Nine impenetrable particles of unequal masses

Point particles of masses 3, 3, 2, 3, 6, 4, 3, 4 and 3 keep that order in a hard box of length 1. H = −Σ(1/mᵢ)∂ᵢ², and ψ vanishes at every contact, so this is a billiard in a 9-simplex. Bound its ground energy E, in units of π².

Bounds are rounded outwards (lower ones down, upper ones up). Percentages come from the printed bounds.

Equal masses m are free fermions with E = 285/m, and adding mass lowers E, so 95/2 ≤ E ≤ 285/2.

Let s₀, …, s₉ be the gaps. Their product φ is positive, and its local energy Hφ/φ, whose minimum is a lower bound (Barta), is 2/(3s₀s₁) + 2/(3s₁s₂) + 1/(s₂s₃) + 2/(3s₃s₄) + 1/(3s₄s₅) + 1/(2s₅s₆) + 2/(3s₆s₇) + 1/(2s₇s₈) + 2/(3s₈s₉). Apply AM–GM with the weights (8, 5, 7, 6, 4, 5, 6, 4, 8)/53. The resulting monomial is least at s = (8, 13, 12, 13, 10, 9, 11, 10, 12, 8)/106, so π²E ≥ 8×53³/(8¹⁶·9⁹·10²⁰·11¹¹·12²⁴·13²⁶·14⁷·15⁵·16⁴·18¹²·20⁵·24²⁰)^(1/53), or E ≥ 54.61.

Dropping the kinetic energy of every (k + 1)-th particle turns it into a wall that may stand anywhere. A block between walls costs e/length², and by Hölder the blocks together cost at least (Σ∛e)³. Unequal blocks are triangles and tetrahedra, certified by finite elements. Their e and all cube roots are rounded down.

k | frozen particles | blocks' masses and e | cost
1 | 1, 3, 5, 7, 9 | (3) 1/3; (3) 1/3; (4) 1/4; (4) 1/4 | (0.693 + 0.693 + 0.629 + 0.629)³ ≥ 18.48
1 | 2, 4, 6, 8 | (3) 1/3; (2) 1/2; (6) 1/6; (3) 1/3; (3) 1/3 | (0.693 + 0.793 + 0.550 + 0.693 + 0.693)³ ≥ 40.07
2 | 1, 4, 7 | (3, 2) 2.062; (6, 4) 1.031; (4, 3) 1.450 | (1.272 + 1.010 + 1.131)³ ≥ 39.75
2 | 2, 5, 8 | (3) 1/3; (2, 3) 2.062; (4, 3) 1.450; (3) 1/3 | (0.693 + 1.272 + 1.131 + 0.693)³ ≥ 54.39
2 | 3, 6, 9 | (3, 3) 5/3; (3, 6) 1.214; (3, 4) 1.450 | (1.185 + 1.066 + 1.131)³ ≥ 38.68
3 | 1, 5, 9 | (3, 2, 3) 5.325; (4, 3, 4) 3.835 | (1.746 + 1.565)³ ≥ 36.29
3 | 2, 6 | (3) 1/3; (2, 3, 6) 4.415; (3, 4, 3) 4.304 | (0.693 + 1.640 + 1.626)³ ≥ 62.05
3 | 3, 7 | (3, 3) 5/3; (3, 6, 4) 3.506; (4, 3) 1.450 | (1.185 + 1.519 + 1.131)³ ≥ 56.40
3 | 4, 8 | (3, 3, 2) 5.427; (6, 4, 3) 3.419; (3) 1/3 | (1.757 + 1.506 + 0.693)³ ≥ 61.91

Each particle moves in k of its k + 1 rows, so E ≥ 18.48 + 40.07 ≥ 58.55, E ≥ (39.75 + 54.39 + 38.68)/2 ≥ 66.41 and E ≥ (36.29 + 62.05 + 56.40 + 61.91)/3 ≥ 72.21. From above, try Πsᵃ, with a power a for each gap.

gap | adjacent Σ1/m | a | Σ(1/m)/(2a − 1) | mean s
s₀ | 1/3 | 5/4 | 2/9 | 3.5/39.5 = 0.089
s₁ | 1/3 + 1/3 = 2/3 | 3/2 | 1/3 | 4/39.5 = 0.101
s₂ | 1/3 + 1/2 = 5/6 | 7/4 | 1/3 | 4.5/39.5 = 0.114
s₃ | 1/2 + 1/3 = 5/6 | 7/4 | 1/3 | 4.5/39.5 = 0.114
s₄ | 1/3 + 1/6 = 1/2 | 3/2 | 1/4 | 4/39.5 = 0.101
s₅ | 1/6 + 1/4 = 5/12 | 5/4 | 5/18 | 3.5/39.5 = 0.089
s₆ | 1/4 + 1/3 = 7/12 | 3/2 | 7/24 | 4/39.5 = 0.101
s₇ | 1/3 + 1/4 = 7/12 | 3/2 | 7/24 | 4/39.5 = 0.101
s₈ | 1/4 + 1/3 = 7/12 | 3/2 | 7/24 | 4/39.5 = 0.101
s₉ | 1/3 | 5/4 | 2/9 | 3.5/39.5 = 0.089

With Σ(2a + 1) = 39.5 and the fourth column's sum, Dirichlet's integral gives π²E ≤ 38.5×37.5×(205/72)/4. A polynomial factor improves on it:

degree | terms | E ≤ | excess over 72.21 | time
0 | 1 | 104.2 | 44% | 7 ms
1 | 10 | 103.9 | 44% | 8 ms
2 | 55 | 96.05 | 33% | 10 ms
3 | 220 | 94.35 | 31% | 0.1 s

So 72.21 ≤ E ≤ 94.35, where the lower bound is that of k = 3. The last trial state has the mean gaps (0.084, 0.106, 0.116, 0.116, 0.098, 0.091, 0.102, 0.102, 0.101, 0.084).